Moment bounds for a tetrahedron of two-orbital ions with four electrons

The cluster has eight orbitals and four electrons, with model parameters in eV:
- ions A, C and D: orbitals a and b at ε = 0, with b raised by 0.5; U = 1.5, J = 0.3
- ion B: orbitals a and b at ε = 0, with b raised by 0.5; U = 1.5, J = 0.3
Each atom has Σ εᵢnᵢ + U Σ nᵢ↑nᵢ↓, plus Kanamori's (U − 5J/2)nᵢnⱼ − 2J Sᵢ·Sⱼ + J(c†ᵢ↑c†ᵢ↓cⱼ↓cⱼ↑ + h.c.) for each pair of its orbitals. The hopping −t Σσ (c†ᵢσ cⱼσ + h.c.) has t = 0.4 for A(a)–B(a), B(a)–C(a), C(a)–D(a), A(a)–D(a), A(a)–C(a) and B(a)–D(a); t = 0.1 for A(b)–B(b), B(b)–C(b), C(b)–D(b), A(b)–D(b), A(b)–C(b) and B(b)–D(b).

E(S) is this finite model's lowest energy with total spin S. Do high-degree operators on single atoms or bilinears between atoms give the better lower bound?

Bounds are rounded outwards (lower ones down, upper ones up, after a tiny safety margin that can shift even round values). Gaps and percentages come from the printed numbers, and those marked ≤ are rounded up.

Writing n(s) for n electrons with spin s, the interacting atoms have these lowest energies at and near their fillings:
- A, B, C and D: 0(0) at 0; 1(1/2) at 0; 2(0) at 1.417; 2(1) at 1.1

Without hopping, a lowest state has 1(1/2) on A, 1(1/2) on B, 1(1/2) on C and 1(1/2) on D, at 0. With it, numerical eigenvectors give E(0) ≤ −0.9738, E(1) ≤ −0.8740 and E(2) ≤ 0.0001. For certified lower bounds we minimize ⟨H⟩ over symmetric moments that make ⟨X†Y⟩ positive semidefinite for X and Y in one list for the whole cluster, in a state annihilated by Σnᵢ − 4, by the total Sᶻ − S and S⁺, and by operators that lead to an impossible sector. The list always has 1, c, c† and the bilinears within each atom.

One route adds the bilinears between atoms, which gives the D, Q and G conditions. The other makes each interacting atom's density matrix positive, and adds the spin-½ parts of its cubic operators c†cc and quintic ones c†c†ccc, with adjoints, in which just one orbital, a hopping one, appears an odd number of times. For example, with A's orbitals numbered in order, the commutator of c₁↑ with that atom's energy is 1.5n₁↓c₁↑ + 0.6n₂↑c₁↑ + 0.9n₂↓c₁↑ − 0.3S⁻₂c₁↓ + 0.3c†₁↓c₂↓c₂↑. Spin dressing adds Sᶻc↑ + S⁻c↓, with an ion's spin and another atom's hopping electron.

constraints | moments for each S | seconds | E(0) ≥ | E(1) ≥ | gap/|E(0)|
atomic density matrices | 27, 51 | 0.2 | −2.001 | −1.801 | 105%
those + cubic | 55, 107 | 0.2 | −1.340 | −1.088 | 38%
those + cubic + quintic | 115, 227 | 0.7 | −1.229 | −0.997 | 26%
DQG | 55, 116 | 0.4 | −1.0335 | −0.8982 | 6.1%
DQG + atomic density matrices | 58, 121 | 0.4 | −1.0335 | −0.8982 | 6.1%
both routes | 138, 281 | 1.3 | −1.0010 | −0.8971 | 2.8%
both + spin dressing | 172, 355 | 2.4 | −1.0009 | −0.8940 | 2.8%

For the singlet, which hopping takes down to −0.974 eV, the atomic route leaves 4.3 times the gap that DQG does. The trial states put the triplet 99.8 meV above the singlet, and the table proves at least 79.8 meV. These are some uncertified optimal moments for S = 0, each rounded on its own, where a hop is Σσ (c†c + h.c.).

mean of | first row | with cubic | DQG | last row | trial state, symmetrized
electrons in A(a) | 0.500 | 0.713 | 0.522 | 0.520 | 0.500
electrons in A(b) | 0.500 | 0.287 | 0.478 | 0.480 | 0.500
spin squared on A | 0.750 | 0.694 | 0.744 | 0.723 | 0.718
hop A(a)–B(a) | 1.000 | 0.843 | 0.906 | 0.911 | 0.934
hop A(b)–B(b) | 1.000 | 0.534 | 0.761 | 0.784 | 0.819
spin product of A and B | −0.250 | −0.231 | −0.248 | −0.241 | −0.239

Scaling every hopping changes the comparison as follows.

S | factor | E(S) ≤ | with cubic | gap | DQG | gap
0 | 0.25 | −0.07836 | −0.1456 | 86% | −0.07890 | 0.69%
0 | 0.5 | −0.2821 | −0.462 | 64% | −0.2842 | 0.74%
0 | 2 | −3.8074 | −3.996 | 5.0% | −3.8305 | 0.61%
0 | 4 | −9.6831 | −9.796 | 1.2% | −9.6914 | 0.086%
1 | 0.25 | −0.054530 | −0.0869 | 59% | −0.054534 | ≤0.01%
1 | 0.5 | −0.21469 | −0.2947 | 37% | −0.21487 | 0.084%
1 | 2 | −3.2128 | −3.358 | 4.5% | −3.2285 | 0.49%
1 | 4 | −8.3491 | −8.4075 | 0.70% | −8.3559 | 0.081%